Exactly solvable pieces for the spin-1/2 Heisenberg model on a bond-depleted kagome lattice, J = (1, 1)

Spins 1/2 sit on an infinite kagome lattice with 1/3 of its bonds removed. Its 2D cell has nine sites (A1 to A6, B1 to B3), and A5(−1,1) is A5 shifted by (−1,1) cells. Each cell's twelve bonds form two symmetry classes:
class 1, J₁ = 1: A1–B1, A2–B2, A3–B1, A4–B3, A5–B3, A6–B2 (making three-site paths)
class 2, J₂ = 1: A1–A2, A1–A5(−1,1), A2–A4(0,1), A3–A4, A3–A6(−1,0), A5–A6 (making hexagons)
H = Σ J Sᵢ·Sⱼ counts each bond once, with ħ = 1. Bound the ground-state energy per site, e.

Decimal bounds are rounded outwards (lower ones down, upper ones up). Gaps and percentages come from the printed numbers.

Let cₖ be the mean of ⟨S·S⟩ over class k. The classes have 2/3 and 2/3 bonds per site, so e = (2/3)c₁ + (2/3)c₂. An operator inequality on a small piece, averaged over its symmetry copies, constrains c₁ and c₂ in any state. Minimizing e under such constraints gives a lower bound. A piece's sites are numbered as listed, and a sum of spins shares its letter with its quantum number.

Single bonds allow −3/4 ≤ c₁, c₂ ≤ 1/4, so e ≥ −1, with the optimum c = (−3/4, −3/4).

Stars.
(a) On the two-arm star {B1, A1, A3}, K = S₂+S₃ and T = S₁+K give S₁·K = (1/2)T(T+1) − (1/2)K(K+1) − 3/8, with minimum −1 at (K, T) = (1, 1/2) (next 0 at (0, 1/2), then 1/2 at (1, 3/2)). Its two bonds of class 1 give 2c₁ ≥ −1, which the last optimum's −3/2 violates.
(b) On the three-arm star {A1, A2, B1, A5(−1,1)}, K = S₂+S₃+S₄ and T = S₁+K give S₁·K = (1/2)T(T+1) − (1/2)K(K+1) − 3/8, with minimum −5/4 at (K, T) = (3/2, 1) (next −3/4 at (1/2, 0), then 1/4 at (1/2, 1)). Its bonds 1–3 (class 1) and 1–2, 1–4 (class 2) give c₁ + 2c₂ ≥ −5/4, which the last optimum's −9/4 violates.
By (a) and (b), e = (1/6)(2c₁) + (1/3)(c₁ + 2c₂) ≥ −1/6 − 5/12 = −7/12, now at c = (−1/2, −3/8).

Trial states give upper bounds.
Point the spins in a plane, with A1 at 0°, A2 at 170°, A3 at 50°, A4 at 240°, A5 at 290°, A6 at 120°, B1 at 205°, B2 at 325°, B3 at 85°, and turn them by 240° and 120° per cell along the two axes. Then c₁ = (1/4)cos 155° and c₂ = (1/4)cos 170°, so e ≤ −0.3151.
Put A2, A4, A6 and B1 down and A1, A3, A5, B2 and B3 up, reversing with each step along the second axis. Then 5 of 6 and 6 of 6 bonds are antiparallel, so c = (−1/6, −1/4) and e ≤ −5/18 < −0.2777.
On each antiparallel bond, with i up and j down, now apply exp(−2iθ SˣᵢSʸⱼ), and write s = sin θ, u = cos θ. These gates commute, and a partner of spin S shortens a site's mean spin by u^(2S). Summing 2S over a site's partners gives m = 3 (A1, A2, A3, A4, A6), 2 (A5, B1, B2) and 1 (B3). With g = uᵐ⁻¹, a gated bond's ⟨S·S⟩ is multiplied by gᵢgⱼ + s(gᵢ + gⱼ), and any other's by u^(2S) for each partner that its ends don't share:
  c₁ = −(1/24)u² − (1/8)u³ − (1/24)s − (1/6)su − (5/24)su²
  c₂ = −(1/12)u³ − (1/6)u⁴ − (1/12)su − (5/12)su²
At s = 0.42, c ≈ (−0.2808, −0.3512) and e ≤ −0.4213.
Or isolate the bonds {A1, A2}, {A3, B1} and {A6, B2} and the two-arm star {B3, A4, A5}, repeated in every cell. Rotation-averaged ground states make all other bonds vanish. On {B3, A4, A5}, the levels are those of (a). So e ≤ (−3 × 3/4 − 1)/9 = −13/36 < −0.3611.

Each row keeps the pieces above it, except in the last column. Gaps run from the exact fractions above to the −0.4213 of the gated state, relative to its magnitude.
pieces added | inequalities kept for these pieces (the strongest for each left side) | e ≥ | gap | e ≥ from these and single bonds
single bonds | 4 | −1.0000 | 137% | −1.0000
stars | 4 | −0.5834 | 38% | −0.5834
Of the inequalities kept in all rows together, two aren't printed above, as no bound in the table needs them.

So −0.5834 ≤ e ≤ −0.4213. The gated state leaves slack 0.4384 in (a) and 0.2668 in (b). Multiplied by 1/6 and 1/3, that is 45% and 55% of the gap of 0.1621. With e ≤ −0.4213, the inequalities above force −0.500 ≤ c₁ ≤ −0.013; −0.619 ≤ c₂ ≤ −0.131.